Random springs in a harmonic square lattice: the zero-point energy

Atoms of mass 1 (A) and 3 (B) on an infinite square lattice with A and B atoms in a chessboard pattern move in two dimensions. A spring along the unit vector d costs ½K(d·(x_i − x_j))², with K = 3 to first neighbours (2 springs per atom) and K = 1 to second neighbours (2 springs per atom). Independently, with probability 1/2, each spring has its stiffness multiplied by 4.
Bound the quantum ground-state energy per atom, e, with ħ = 1.

Bounds and ranges, including those in percent, are rounded outwards (lower ends down, upper ends up). Gaps and other percentages come from the printed bounds.

Let ξ = 1 or 4 be the factor on a spring's stiffness, so that ξ_k = ⟨ξᵏ⟩ = 5/2, 17/2, 65/2, 257/2. With D the force-constant matrix in mass-weighted coordinates, e = ½ tr √D per atom. This is 2.1234 to 2.1239 if every ξ = 1, and 4.2469 to 4.2477 if every ξ = 4. It is jointly concave in the ξ's and, as a trace norm, jointly convex in their square roots. By Jensen's inequality, the uniform crystal with ξ = 5/2 gives e ≤ 3.359, and that with ξ = 9/4 = ⟨√ξ⟩² gives e ≥ 3.185. The latter is also the energy of two pure domains, up to rounding.

At most μ₀ = 2 modes per atom can have ω > 0. The moments μ_k = tr Dᵏ per atom are sums over closed walks on the springs. Staying on one has the weight K(1/m_i + 1/m_j), and stepping to another at the same atom ±K/m times the cosine of their angle. Using one spring j times brings a factor ξ_j:
μ₁ = (32/3)ξ₁ = 80/3
μ₂ = (328/9)ξ₂ + (440/9)ξ₁² = 1846/3
μ₃ = (3680/27)ξ₃ + (4384/9)ξ₁ξ₂ + (448/3)ξ₁³ = 462080/27
μ₄ = (42784/81)ξ₄ + (191168/81)ξ₁ξ₃ + (11312/9)ξ₂² + (241600/81)ξ₁²ξ₂ + (1748/9)ξ₁⁴ = 167341213/324

Now 2e sums ω over the modes, and μ_k sums ω²ᵏ. By Hölder's inequality, e ≤ ½√(μ₀μ₁) ≤ 3.6515 and e ≥ ½√(μ₁³/μ₂) ≥ 2.7756. Polynomials that are nonnegative for ω ≥ 0 and have no odd power beyond ω, summed over the modes, do better:
(ω − 2)²(ω − 5)²(ω² + 14ω + 59) = ω⁶ − 68ω⁴ + 2211ω² − 6860ω + 5900 ≥ 0, so 13720e ≤ 5900μ₀ + 2211μ₁ − 68μ₂ + μ₃, or e ≤ 3.3551.
ω(ω − 3)²(ω − 6)²(11ω³ + 198ω² + 1251ω + 2916) = 11ω⁸ − 1026ω⁶ + 33291ω⁴ − 539460ω² + 944784ω ≥ 0, so 1889568e ≥ 539460μ₁ − 33291μ₂ + 1026μ₃ − 11μ₄, or e ≥ 3.0579.

Such polynomials with n double roots need the moments up to μ_2n, and the best roots are Gauss nodes. The moments are exact, from an expansion in the fluctuations of ξ with the listed number of terms.
n | μ_2n/μ_(2n−1) | terms | e ≥ | e ≤ | gap/upper bound | seconds from n − 1 to n
2 | 30.2 | 1512 | 3.090 | 3.336 | 7.4% | 0.009
3 | 32.8 | 20312 | 3.199 | 3.295 | 2.9% | 0.06
4 | 34.3 | 233044 | 3.231 | 3.282 | 1.6% | 0.8
5 | 35.3 | 2737372 | 3.2496 | 3.2769 | 0.83% | 13
In all, 3.2496 ≤ e ≤ 3.2769.

The random mixture lies 2.0% to 2.9% above two pure domains. At other probabilities, with n = 4 or the domains for the lower bound:
probability | μ₁ | μ₂ | e ≥ | e ≤ | excess over domains
0.1 | 208/15 | 2606/15 | 2.335 (domains) | 2.379 | at most 1.9%
0.25 | 56/3 | 1937/6 | 2.676 | 2.731 | 0.7% to 2.9%
0.75 | 104/3 | 5777/6 | 3.748 | 3.790 | 0.8% to 2.0%
0.9 | 592/15 | 17966/15 | 4.038 | 4.074 | 0.06% to 0.98%